Young-diagram inequalities for the SU(3) ladder with unequal diagonals

For each n ∈ ℤ, the sites aₙ and bₙ have three states (colours), P swaps two sites, and

H = Σₙ [4 [P(aₙ, aₙ₊₁) + P(bₙ, bₙ₊₁)] + 8 P(aₙ, bₙ) + P(aₙ, bₙ₊₁) + 6 P(bₙ, aₙ₊₁)].

Bound the ground-state energy per cell, e, in exact rationals.

Bounds and percentage ranges are rounded outwards (lower ends down, upper ends up), but values after ≈ are rounded to the nearest. The gap and percentages come from the printed bounds.

Averaged over n, let x = ⟨P(aₙ, aₙ₊₁) + P(bₙ, bₙ₊₁)⟩/2, y = ⟨P(aₙ, bₙ)⟩, z = ⟨P(aₙ, bₙ₊₁)⟩ and u = ⟨P(bₙ, aₙ₊₁)⟩, so that e = 8x + 8y + z + 6u. A block here is two groups of sites, with one coupling inside each and one between them. The sum P(A) of all swaps in a group equals Σ(column − row) over the boxes of its Young diagram, which has at most three rows and is written by row lengths. The swaps across are P(A; B) = P(A ∪ B) − P(A) − P(B), and α⊗β → γ gives the diagrams of A, B and A ∪ B. A block's lowest level, averaged over its images under the lattice's symmetries, is a linear inequality on the means, and a linear program combines these.

Single bonds give x ≥ −1, y ≥ −1, z ≥ −1 and u ≥ −1, so e ≥ −8 − 8 − 1 − 6 = −23. Such blocks of three gain nothing in x, y, z and u alone.

Blocks of up to four sites:
- P(a₁, b₂; b₁, a₂) is least for [11]⊗[2] → [211], at −2 + 1 − 1 = −2, tied with [2]⊗[11] → [211] and [2]⊗[2] → [22], so x + y ≥ −1 (the last optimum had −2).
- P(a₁, b₁, a₂, b₂) is least in [211], at −1 − 2 + 1 = −2, so 2x + 2y + z + u ≥ −2 (was −6).
- 2P(a₁, a₂; b₁) − P(a₁, a₂) is least for [11]⊗[1] → [111], at 2(−3 + 1) − (−1) = −3, tied with [2]⊗[1] → [21], so −x + 2y + 2u ≥ −3.
- P(b₁, a₃; a₂, b₂) is least for [11]⊗[2] → [211], at −2 + 1 − 1 = −2, tied with [2]⊗[11] → [211] and [2]⊗[2] → [22], so x + u ≥ −1 (was −2).
Then e = 4(x + y) + (2x + 2y + z + u) + (−x + 2y + 2u) + 3(x + u) ≥ −4 − 2 − 3 − 3 = −12. An optimal point is x = −1/5, y = −4/5, z = 4/5, u = −4/5. Such blocks of five or six gain nothing in x, y, z and u alone.

Bring in the uncoupled p = ⟨P(bₙ, aₙ₊₂)⟩, which must cancel in the end:
- 3P(b₁, a₂, b₂; a₁, a₃) + 5P(b₁, a₂, b₂) is least for [111]⊗[11] → [221], at 3(−2 + 3 + 1) + 5×(−3) = −9, tied with [111]⊗[2] → [311] and [21]⊗[2] → [221], so 11x + 8y + 3z + 8u + 3p ≥ −9.
- P(b₁, a₃) is ±1, so p ≤ 1.
Then e = (18/5)(x + y) + (1/3)(11x + 8y + 3z + 8u + 3p) + (13/15)(−x + 2y + 2u) + (8/5)(x + u) − p ≥ −18/5 − 3 − 13/5 − 8/5 − 1 = −59/5 = −11.8. An optimal point is x = −1/5, y = −4/5, z = 1, u = −4/5, p = 1.

All two-group blocks of up to six among seven consecutive sites (ordered a₁, b₁, a₂, …), with 9 unknowns, stay at −59/5. The uncoupled p was picked with hindsight, by trying subsets of the means in this program's certificate.

From above, take products of antisymmetrized blocks. A swap is −1 inside one, and between blocks its mean is the chance of equal colours. Periods of 1, 2, 3 and 4 cells were searched.
- Single sites, repeated every three cells: give colour 1 to a₁, b₂, colour 2 to b₁, a₃ and colour 3 to a₂, b₃. Then x = 0, y = 0, z = 1 and u = 0, so e ≤ 1.
- Pairs, repeated every two cells: antisymmetrize a₁b₁ in colours {1, 2} and a₂b₂ in colours {1, 3}. Then x = 1/4, y = −1, z = 1/4 and u = 1/4, so e ≤ −17/4 = −4.25.
- Up to three sites, repeated every three cells: antisymmetrize a₁b₁a₂ in a singlet and b₂a₃b₃ in a singlet. Then x = (−2×1 + 4×1/3)/6 = −1/9, y = (−2×1 + 1/3)/3 = −5/9, z = 1/3 and u = (−2×1 + 1/3)/3 = −5/9, so e ≤ −25/3 ≈ −8.3333.

Numerically, weighted clusters of 9 sites certify e ≥ −10.049 (4 s), and a matrix-product state of bond dimension 32 certifies e ≤ −9.350 (4 s). The gap between the rational bounds −59/5 and −25/3 is 3.47, about 20% of the best upper bound's depth below the infinite-temperature energy of 23/3. By the numerical bounds, the rational lower bound's own error is 50 to 71% of that gap.

The matrix-product state has x = −0.0724, y = −0.7213, z = 0.6361, u = −0.6062 and p = 0.6119 (uncertified). Its excess over −59/5, which includes its own error, is the sum of each inequality's slack times its multiplier:

inequality | slack | multiplier | product
x + y ≥ −1 | 0.2063 | 18/5 | 0.7427
11x + 8y + 3z + 8u + 3p ≥ −9 | 1.3276 | 1/3 | 0.4425
−x + 2y + 2u ≥ −3 | 0.4174 | 13/15 | 0.3617
x + u ≥ −1 | 0.3214 | 8/5 | 0.5142
p ≤ 1 | 0.3881 | 1 | 0.3881

These products, from the rounded means, add up to 2.4492.

With coupling J on the u bonds, e = 8x + 8y + z + Ju. Keep to coupled pairs. Other blocks then matter too:
- 2P(b₁, b₂; a₁) − P(b₁, b₂) is least for [11]⊗[1] → [111], at 2(−3 + 1) − (−1) = −3, tied with [2]⊗[1] → [21], so −x + 2y + 2z ≥ −3.
- P(a₁, b₃; a₂, b₂) is least for [11]⊗[2] → [211], at −2 + 1 − 1 = −2, tied with [2]⊗[11] → [211] and [2]⊗[2] → [22], so x + z ≥ −1.

J | optimal x, y, z, u | e ≥
0 to 1 | −1/5, −4/5, −4/5, 4/5 | −44/5 + (4/5)J
1 to 16 | −1/5, −4/5, 4/5, −4/5 | −36/5 − (4/5)J
16 to 32 | 0, −1/2, 0, −1 | −4 − J